The Lipkin–Meshkov–Glick model with 80 fermions: bounds from sums of squares

80 fermions occupy two 80-fold levels a distance 400 apart, in the multiplet of largest quasi-spin. They have the pair-scattering term −(S₊² + S₋²)/2 and an exchange term −(S_x² + S_y²). On the 81 states of S = 40, with [S_x, S_y] = iS_z,
H = −2 S_x² + 400 S_z.
Bound the lowest eigenvalue E.

Bounds are rounded outwards (lower ones down, upper ones up). Gaps and percentages come from the printed numbers, unless stated otherwise.

A coherent state along the unit vector n has ⟨S_x²⟩ = 1580 n_x² + 20, so ⟨H⟩ = −3160 n_x² + 16000 n_z − 40. At n = (0, 0, −1), E ≤ −16040.00. At the unrounded minimum the curvatures of ⟨H⟩/S are 242.0 and 400.0, so harmonic fluctuations would lower its −16040.000 by (√400.0 − √242.0)²/4, to −16044.937 (uncertified). With m the projection on the unrounded best n, the states m = 39 and 38 lie 321 and 644 above m = 40, and |⟨40|H|38⟩| ≈ 56.2. Mixing m ≥ 38 gives E ≤ −16044.870, m ≥ 36 gives E ≤ −16044.975 and m ≥ 32 gives E ≤ −16044.977.

Berezin–Lieb. H is an integral over coherent-state projectors, which resolve the identity, of a function found by S_x → 41 n_x and S_x² → 41·41.5 n_x² − 20.5. So E is at least that function's minimum on the sphere. The function is −3403 n_x² + 16400 n_z + 41. Adding 8201.23 (n² − 1) and completing squares, E ≥ 41 − 8201.23 − 8200²/8201.23 ≥ −16359.01.

Real squares. Adding 4.94 times the Casimir S_x² + S_y² + S_z² = 1640 gives H + 8101.6 = 2.94 S_x² + 4.94 S_y² + 4.94 S_z² + 400 S_z. Completing each square, E ≥ −8101.6 − 200²/4.94 ≥ −16198.77. Equality would need the sharp values S_x = 0, S_y = 0 and S_z ≈ −40.5, against ΔS_x ΔS_y ≥ |⟨S_z⟩|/2 ≈ 20.25.

Complex squares are positive too, and bring in the commutators:
A = 2.9542 S_x − 3.8256 iS_y, A†A = 8.72729764 S_x² + 14.63521536 S_y² + 11.30158752 S_z,
B = 4.9542 S_z + 198.0872, B†B = 24.54409764 S_z² + 1962.72721248 S_z + 39238.53880384.
With 4.9542 times the Casimir,
H + 8124.888 = 2.9542 S_x² + 4.9542 S_y² + 4.9542 S_z² + 400 S_z = A†A/2.9542 + B†B/4.9542 + r S_y² − 198.0872²/4.9542,
where r = 4.9542 − 3.8256²/2.9542 ≈ 0.00016 > 0. So E ≥ −8124.888 − 198.0872²/4.9542 ≥ −16045.15.

Diagonalization gives E ≤ −16044.97725, which is about 4.98 below the best coherent state's −16040.000. Gaps are shares of that 4.98. The ground state's unrounded moments give ⟨A†A/2.9542⟩ ≈ 0.0057, ⟨B†B/4.9542⟩ ≈ 0.16 and ⟨r S_y²⟩ ≈ 0.0025. The harmonic estimate is too high by 0.81%. The best sums of squares of polynomials of degree d in the spin give these bounds, beside the (uncertified) moments of their dual solutions. Each row has its own certificate, which isn't printed, so d = 1 can beat the rounded squares above.
d | operators | E ≥ | gap | ⟨S_x²⟩ | ⟨S_y²⟩ | ⟨S_z²⟩ | ⟨S_z⟩ | time
1 | 4 | −16045.14280 | 3.3% | 25.89 | 15.44 | 1598.67 | −39.98 | 20 ms
2 | 9 | −16044.97726 | 0.00020% | 25.67 | 15.57 | 1598.76 | −39.98 | 50 ms
exact | – | −16044.97726 | – | 25.67 | 15.57 | 1598.76 | −39.98 | –

For other spins, with the linear terms multiplied by S/40, the energy, that scale and each method's gap are below. The row S = 40 uses the figures above, and the others unrounded ones.
S | E ≤ | scale | Berezin–Lieb | real squares | d = 1 | d = 2
10 | −1011.16 | 1.17 | 6653% | 3218% | 14% | ≤0.01%
20 | −4022.43 | 2.44 | 6422% | 3131% | 6.7% | ≤0.01%
40 | −16044.97 | 4.98 | 6306% | 3088% | 3.3% | 0.00020%
80 | −64090.05 | 10.1 | 6254% | 3069% | 1.7% | ≤0.01%